Bounds on the magnetization of the t–J–V model on a chain with triangles, pentagons and four sites per cell at n = 1/2

Spin-½ electrons move on an infinite one-dimensional lattice with sites A, B, C and D in each cell, and the operators c are projected so that no site is doubly occupied. Each cell's bonds, with the far end's cell offset in brackets, are of four types:
  α: A–C, B–C
  β: C–D, C–D(1)
  γ: B–A(1)
  δ: D–D(1)
Coordination numbers are 2 for A and B, and 4 for C and D.

  H = Σ_bonds [−t T_ij + V n_i n_j + J(S_i·S_j − (1/4) n_i n_j)],

with T_ij = Σ_σ (c†_iσ c_jσ + h.c.), n_i = n_i↑ + n_i↓ and S_i the spin at i. Here t = −1, V = 0.5 and J = 1. There are n = 1/2 electrons per site, or 2 per cell. Let m be twice the total Sᶻ per site, and e(m) the lowest energy per site at that m. How large can m be in a ground state, with and without a field term −b m?

Bounds are rounded outwards (lower ones down, upper ones up), the lines' intercepts down and trial values Φ up. Percentages come from the printed numbers, and the percentage of saturation is rounded up.

Lower bounds come from Anderson's argument. In a symmetry-averaged state equivalent terms have equal means, so one cell of H − μ Σ n_i − 2bSᶻ has the same mean as any cluster operator h with the same total coefficient for each type of term. That mean is at least the lowest level of h over all particle numbers. The equivalent sites are A ~ B. The coefficients are optimized on the sites B0 C0 D0 A1 D1, and then on A0 B0 C0 D0 A1 B1 C1 D1 D2, there with T_ij and S_i·S_j allowed on further pairs, in 4 s a point. Sites are named by position, so B1 is site B of cell 1. Upper bounds are from matrix-product states of bond dimension up to 56. The gap between the two is given relative to the energy 0.814 that the lowest trial state gains over uncorrelated sites, filled at random. These have energy 0.094.

At m = 1/8, with sites numbered from 1 as listed, the coefficients on five sites, at μ = −0.53 and b = 0.14, round to
  h = 2 T_12 + 2(T_23 + T_25)/2 + T_14 + T_35 + 2 S_1·S_2 + 2(S_2·S_3 + S_2·S_5)/2 + S_1·S_4 + S_3·S_5 + 0.5 n_1 n_2 + 0.5(n_2 n_3 + n_2 n_5)/2 + 0.25 n_1 n_4 + 0.25 n_3 n_5 + 0.77 n_1 + 0.29 n_4 + 0.53 n_2 + 0.53(n_3 + n_5)/2 − 0.29 Sᶻ_1 − 0.27 Sᶻ_4 − 0.28 Sᶻ_2 − 0.28(Sᶻ_3 + Sᶻ_5)/2.
With 0, 1, 2, … electrons the lowest levels are about 0.00, −2.04, −2.597, −2.592, −1.55, 1.12. The proved minimum gives e ≥ [−2.5972 − 0.53 × 2 + 0.14 × 0.5]/4 ≥ −0.897.

At m = 3/8, the coefficients on five sites, at μ = −0.201 and b = 0.324, round to
  h = 2 T_12 + 2(T_23 + T_25)/2 + T_14 + T_35 + 2 S_1·S_2 + 2(S_2·S_3 + S_2·S_5)/2 + S_1·S_4 + S_3·S_5 + 0.5 n_1 n_2 + 0.5(n_2 n_3 + n_2 n_5)/2 + 0.25 n_1 n_4 + 0.25 n_3 n_5 + 0.204 n_1 + 0.198 n_4 + 0.201 n_2 + 0.201(n_3 + n_5)/2 − 0.676 Sᶻ_1 − 0.62 Sᶻ_4 − 0.648 Sᶻ_2 − 0.648(Sᶻ_3 + Sᶻ_5)/2.
The levels are about 0.00, −2.61, −3.435, −3.435, −2.50, −0.37. The proved minimum gives e ≥ [−3.4353 − 0.201 × 2 + 0.324 × 1.5]/4 ≥ −0.838.

The table's other lower bounds, including all those on 9 sites, come from separate certificates that are not shown. Unless stated otherwise, what follows uses the better lower bound in each row. Full polarization is m = 1/2. Each certificate holds at every m, as a line of slope b below e(m).
m | lower bound, 5 sites | lower bound, 9 sites | upper bound | gap | the better bound's line
0 | −0.902 | −0.772 | −0.720 | 6.4% | −0.772
1/8 | −0.897 | −0.767 | −0.714 | 6.5% | −0.78 + 0.098m
1/6 | −0.891 | −0.762 | −0.710 | 6.4% | −0.784 + 0.13m
1/4 | −0.877 | −0.745 | −0.695 | 6.1% | −0.806 + 0.244m
1/3 | −0.852 | −0.723 | −0.679 | 5.4% | −0.819 + 0.286m
3/8 | −0.838 | −0.711 | −0.670 | 5.0% | −0.823 + 0.297m
1/2 | −0.796 | −0.669 | −0.642 | 3.3% | –
At full polarization any large enough b will do, so no line is listed.

Without a field, no line may lie above a trial energy at the ground state's m. Here the state with m = 0 reaches −0.720, so m ≤ (−0.720 + 0.819)/0.286 ≤ 0.35. That is 70% of saturation at most. By convexity and spin reversal e(0) is the minimum, so full polarization costs at least −0.669 + 0.720 = 0.051 and at most −0.642 + 0.772 = 0.13 per site. To beat the state with m = 1/6, saturation needs b ≥ (−0.669 + 0.710)/(1/3) ≥ 0.123.

In a field, m minimizes e − bm. A line a + sm and a trial value Φ of e − bm then require a + (s − b)m ≤ Φ.
  At b = 0.06 the state with m = 1/8 reaches −0.721, so m ≤ (−0.721 + 0.823)/(0.297 − 0.06) ≤ 0.44.
  At b = 0.12, 0.18 or 0.24 the table's lines give no useful limit on m.

Convexity also brackets the field that holds a given m between chords (lower limits under 0.01 are left out):
  m = 1/8: b ≤ (−0.642 + 0.767)/0.375 ≤ 0.34
  m = 1/6: b ≤ (−0.642 + 0.762)/(1/3) ≤ 0.36
  m = 1/4: b ≤ (−0.642 + 0.745)/0.25 ≤ 0.42
  m = 1/3: b ≤ (−0.642 + 0.723)/(1/6) ≤ 0.49
  m = 3/8: b ≥ (−0.711 + 0.720)/0.375 ≥ 0.02 and b ≤ (−0.642 + 0.711)/0.125 ≤ 0.56